Moment hierarchy for the spin-1/2 Heisenberg model on a 1/8-depleted square lattice, J = (1, −1, 1)

Spins 1/2 sit on an infinite square lattice with 1/8 of its sites removed. Its 2D cell has seven sites (A1, A2, B, C1 to C4), and C3(0,1) is C3 shifted by (0,1) cells. Each cell's twelve bonds form three symmetry classes:
class 1, J₁ = 1: A1–C1, A1–C2, A2–C3, A2–C4 (making three-site paths)
class 2, J₂ = −1: B–C1, B–C2, B–C3(0,1), B–C4(0,1) (making four-arm stars)
class 3, J₃ = 1: A1–C3, A1–C4(−1,0), A2–C1, A2–C2(1,0) (making three-site paths)
H = Σ J Sᵢ·Sⱼ counts each bond once, with ħ = 1. Bound the ground-state energy per site, e.

Bounds and proved ranges are rounded outwards (lower ends down, upper ends up), and a tiny safety margin can shift even round values. Gaps and percentages come from the printed numbers.

Let c₁, c₂, c₃ be the means of ⟨S·S⟩ over each class. Then e = (4/7)c₁ − (4/7)c₂ + (4/7)c₃. Squares give a first bound. Their four-spin terms cancel by S×S = iS, and an unbonded pair is given its extreme S·S.
Let S be A1's spin, and L₁ the sum over C1, C2 and L₃ the sum over C3, C4(−1,0). For U = −3S − 0.5 L₁ − 0.5 L₃ + iS×(L₁ + L₃) and V = 1.5 + S·(L₁ + L₃),
  0 ≤ U†·U + V² = 9 + 10S·L₁ + 10S·L₃ + L₁² + 2L₁·L₃ + L₃².
On average S·L₁ = 2c₁, S·L₃ = 2c₃, L₁² ≤ 2, L₁·L₃ ≤ 1 and L₃² ≤ 2, so 20c₁ + 20c₃ ≥ −15.
Multiplying by 1/35 gives e ≥ −0.42858 + R, with the remainder R = −0.57143 c₂ (rounded away from zero). Since c₂ ≤ 1/4, R ≥ −0.14286. So e ≥ −0.5715.

Any state bounds e from above. These repeat a unit along the given cell vectors, perhaps with commuting or disjoint gates on top, so that interval arithmetic can evaluate them on the infinite lattice.
optimized unit | repeated by | e ≤
seven unentangled spins | (1,0) (0,1) | −0.4285
seven spins with 12 commuting gates exp(−iθSᶻSᶻ), one a bond, in local axes | (1,0) (0,1) | −0.5230
two 14-site clusters | (2,0) (0,2) | −0.5238
two 14-site clusters joined by four 4-site and two 2-site gates | (2,0) (0,2) | −0.5372

The matrix ⟨P†Q⟩ over any list of operators is positive semidefinite in every state. A ground state averaged over symmetries keeps its energy, so entries can be equated under translations and 4 point operations, and many vanish or coincide by spin symmetries and time reversal. Optimizing over the remaining entries, or moments, is a semidefinite program, whose dual certificate is verified in interval arithmetic. Lists are centred on A1, B and C1, with 1 included, and reach is the sum of an operator's sites' distances from the centre, in bonds. For example, with A1, C1, C3 as sites 0 to 2, the matrix's real part, summed over components, includes
P \ Q | S₀ | S₁ | S₂ | iS₀×S₁ | iS₀×S₂
S₀ | 3/4 | c₁ | c₃ | −c₁ | −c₃
S₁ | c₁ | 3/4 | ⟨S₁·S₂⟩ | c₁ | 0
S₂ | c₃ | ⟨S₁·S₂⟩ | 3/4 | 0 | c₃
iS₀×S₁ | −c₁ | c₁ | 0 | 3/8 − (1/2)c₁ | (1/2)⟨S₁·S₂⟩
iS₀×S₂ | −c₃ | 0 | c₃ | (1/2)⟨S₁·S₂⟩ | 3/8 − (1/2)c₃

rung | operators added (how many at each centre) | moments | e ≥ | relative gap to −0.5372 | uncertified c₁, c₂, c₃ | seconds
1 | Sᵢ to reach 1 (5+5+4) | 12 | −1.2858 | 139% | −0.750, 0.750, −0.750 | <0.1
2 | Sᵢ to reach 4 (32+33+34) | 125 | −1.2858 | 139% | −0.750, 0.750, −0.750 | <0.1
3 | Sᵢ·Sⱼ on bonds to reach 3 (12+12+12) | 170 | −0.6690 | 25% | −0.414, 0.250, −0.507 | <0.1
4 | Sᵢ×Sⱼ on bonds to reach 5 (24+28+24) | 430 | −0.5691 | 5.9% | −0.382, 0.235, −0.379 | 0.1
5 | rank-2 SᵢSⱼ on bonds to reach 3 (12+12+12) | 430 | −0.5691 | 5.9% | −0.382, 0.235, −0.379 | 0.1
6 | products of spins two steps apart to reach 2 (33+36+30) | 883 | −0.5501 | 2.4% | −0.362, 0.230, −0.371 | 0.5
7 | three-spin products to reach 2 (24+24+12) | 1240 | −0.5450 | 1.5% | −0.364, 0.229, −0.361 | 1
8 | Sᵢ·Sⱼ on bonds to reach 5 (24+28+24); Sᵢ×Sⱼ on bonds to reach 9 (72+68+69); rank-2 SᵢSⱼ on bonds to reach 5 (24+28+24); three-spin products to reach 5 (84+80+92) | 4332 | −0.5423 | 0.95% | −0.363, 0.228, −0.359 | 17
Rank 2 is the symmetric traceless part of the tensor product, and pairs two steps apart get all three products. Three-spin products live on connected triples, as Sᵢ(Sⱼ·Sₖ) and Sᵢ·(Sⱼ×Sₖ). The levels of a four-arm star require 2c₁ + 2c₃ ≥ −1.5, but rungs 1, 2, 3, 4 and 5 have −3.000, −3.000, −1.842, −1.522 and −1.522. Rung 6 has −1.466.

Starting from rung 7's −0.5450, each group of operators is either dropped or extended by one shell, and the extensions' gains were used to choose rung 8:
operators | e ≥ if dropped | next reach (how many) | moments | e ≥ if extended
Sᵢ | −0.5514 | 5 (52+49+48) | 1682 | −0.5449
Sᵢ·Sⱼ on bonds | −0.5450 | 5 (24+28+24) | 1427 | −0.5450
Sᵢ×Sⱼ on bonds | −0.5530 | 7 (42+48+44) | 1758 | −0.5444
rank-2 SᵢSⱼ on bonds | −0.5450 | 5 (24+28+24) | 1427 | −0.5450
products of spins two steps apart | −0.5468 | 4 (93+96+87) | 2205 | −0.5442
three-spin products | −0.5501 | 3 (56+56+48) | 1531 | −0.5434
Dropping Sᵢ×Sⱼ on bonds costs most, 0.008 or 103% of that rung's gap. Of the extensions that were run, that of three-spin products gains most, 0.0016 or 21% of that rung's gap. Adding Sᵢ·Sⱼ on bonds gained 0.6168 at first, but none of that is lost by dropping them now.

Rung 8 raises the −0.5715 worked out above to −0.5423, with a separate certificate that isn't printed. So −0.5423 ≤ e ≤ −0.5372, which is 0.1087 to 0.1138 below the unentangled state's −0.4285. Quantum Monte Carlo on 840 sites at temperature 1/40 gives an uncertified −0.5386 ± 0.0001, 73% of the way from the lower bound to the upper. Minimizing and maximizing a mean under rung 7 and e ≤ −0.5372 bounds it too.
symmetry-averaged mean | rung 8, uncertified | best trial state | proved range
c₁ | −0.363 | −0.361 | −0.420 to −0.296
c₂ | 0.228 | 0.224 | 0.204 to 0.243
c₃ | −0.359 | −0.355 | −0.418 to −0.292
S·S on A1–A2 (2 steps) | 0.200 | not run | 0.142 to 0.236
S·S on A1–B (2 steps) | −0.225 | not run | −0.311 to −0.135
S·S on A1–C4 (3 steps) | −0.182 | not run | −0.276 to −0.071
S·S on A1–C1(−1,0) (3 steps) | −0.182 | not run | not run
S·S on A1–A1(1,0) (4 steps) | 0.149 | not run | not run

At other values of J₃, rung 7 and a state with commuting gates, its repeating unit and angles chosen afresh for each row, give these bounds, beside the rung's uncertified means:
J₃ | e ≥ | e ≤ | relative gap | c₁ | c₂ | c₃ | S·S on A1–A2
0.25 | −0.4228 | −0.4066 | 4.0% | −0.47 | 0.23 | −0.19 | 0.13
0.5 | −0.4549 | −0.4377 | 3.9% | −0.43 | 0.23 | −0.26 | 0.18
0.75 | −0.4964 | −0.4768 | 4.1% | −0.40 | 0.23 | −0.32 | 0.20
1.25 | −0.5989 | −0.5747 | 4.2% | −0.33 | 0.23 | −0.39 | 0.20
1.5 | −0.6565 | −0.6306 | 4.1% | −0.30 | 0.22 | −0.41 | 0.19
2 | −0.7793 | −0.7503 | 3.9% | −0.26 | 0.22 | −0.44 | 0.17